Lower bounds from spin-reflection positivity for a C₁₁H₁₁ radical with one square in the Hubbard model

The molecule is C₁₁H₁₁, with the SMILES [CH2]C(C(=C)C=C)=C1C=CC1=C. Its 11 carbons, numbered in that order, have one π orbital each, and the 11 bonds are 1–2–3–4, 5–6, 7–8–9–10–11, 2–7, 3–5 and 7–10. The Hamiltonian is H = −t Σ hᵢⱼ + U Σ nᵢ↑nᵢ↓, where hᵢⱼ = Σσ (c†ᵢσ cⱼσ + h.c.) hops along a bond. Here t = 1 and U = 1, so energies are in units of t.

E(M) is the lowest energy of this finite lattice model with 11 π electrons and Sᶻ = M, that is, with total spin at least M. We certify these energies and the spin gap.

Bounds are rounded outwards (lower ones down, upper ones up), unless marked ≈. Differences and percentages come from the printed numbers, and errors marked < are rounded up.

Atoms 1, 3, 6, 7, 9 and 11 form one sublattice, against five in the other, and we start from half the difference, M = 1/2. Exchange particles and holes for the down spins, with a sign on one sublattice. A state becomes a 462×462 matrix W, indexed by the occupations a of six up electrons and b of six down holes. H acts as L(W) = TW + WT + D∘W, where T is the spinless hopping, ∘ multiplies entries, and D(a, b) = 6 − a·b. The cross term is minus a Gram matrix.

Replacing a Hermitian W by |W| can't raise that term and changes no other, so some lowest state has W₀ ⪰ 0 (Lieb). If W ≻ 0 and L(W) ⪰ eW, then E(1/2) tr(W₀W) = tr(W₀L(W)) ≥ e tr(W₀W). This matrix form of Barta's bound needs only 462×462 factorizations for 213,444 amplitudes. The Hückel levels are ±2.364, ±1.862, ±1.104, ±0.656, ±0.543 and 0. W = 1 has L(W) = 2T, so the lowest six give e ≈ 2×(−6.529) = −13.058. The best determinant found gives −10.40811 and a converged Lanczos vector −10.63767. Errors below are measured from the latter, as shares of the correlation energy between the two, 0.22956.

The matrix exp(−βT) is a projected spin-density-wave state, and multiplying its entries by exp(−gD), a Gutzwiller factor, keeps it positive. With tr W² = 1 and δ = 10⁻⁷ added to the diagonal, the largest e and the Rayleigh quotient bracket E(1/2) (a dash is below −100):

β | g = 0 | g = 0.05 | g = 0.1 | g = 0.2 | g = 0.3
0.3 | [−11.8, −5.8] | [−11.8, −5.6] | [−11.9, −5.4] | [−12.0, −5.0] | [−12.0, −4.7]
0.5 | [−11.31, −7.9] | [−11.35, −7.8] | [−11.40, −7.6] | [−11.49, −7.2] | [−11.59, −6.8]
0.7 | [−11.10, −9.0] | [−11.09, −8.9] | [−11.13, −8.8] | [−11.23, −8.5] | [−11.33, −8.1]
1.5 | [–, −10.23] | [−32, −10.26] | [−14.6, −10.27] | [−10.80, −10.21] | [−10.90, −10.06]
3 | [–, −10.40] | [−51, −10.48] | [−27, −10.53] | [−17.5, −10.575] | [−15.8, −10.51]
10 | [–, −10.39] | [–, −10.48] | [–, −10.544] | [−79, −10.598] | [−63, −10.557]

The best lower bound here, at β = 1.5 and g = 0.2, errs by 71%, and the best upper bound, at β = 10 and g = 0.2, by 17%. The latter state's own lower bound is worse than that of W = 1. Lanczos vectors grown from W = 1 needn't be positive, so δ is tuned for their lower bounds.

steps | least eigenvalue of W | δ | E(1/2) ≥ | error | E(1/2) ≤ | error
4 | −0.04 | 0.1 | −11.70 | 463% | −8.365 | 990%
8 | −0.02 | 0.1 | −10.95 | 136% | −10.304 | 145%
12 | −0.03 | 0.3 | −11.33 | 302% | −10.603 | 15%
16 | −0.006 | 0.03 | −11.54 | 393% | −10.6364 | 0.55%
24 | −5×10⁻⁵ | 3×10⁻⁴ | −10.733 | 42% | −10.63766 | 0.0044%
32 | −2×10⁻⁶ | 10⁻⁴ | −10.662 | 11% | −10.63767 | <0.005%

After 86 Lanczos steps, W's eigenvalues begin 0.967, 0.136, 0.127, 0.103 and 0.086, and 31 of the 462 are below 10⁻⁷. With δ = 10⁻⁷ it proves −10.63769 ≤ E(1/2) ≤ −10.63767, in 2.4 s. Other sectors go the same way.

M | size of W | free electrons | E(M) ≥ | E(M) ≤ | E(M) − E(M − 1)
1/2 | 462 | −13.058 | −10.6377 | −10.6376 | –
3/2 | 330 | −11.972 | −9.7829 | −9.7828 | [0.8547, 0.8549]
5/2 | 165 | −10.660 | −8.7690 | −8.7689 | [1.0138, 1.0140]
7/2 | 55 | −8.452 | −7.0138 | −7.0137 | [1.7551, 1.7553]
9/2 | 11 | −4.728 | −3.9241 | −3.9240 | [3.0896, 3.0898]
11/2 | 1 | 0.000 | 0.0000 | 0.0000 | [3.9240, 3.9241]

So the ground state is a doublet, and the lowest state of higher spin is 0.8547 to 0.8549 above it, against 1.086 for free electrons.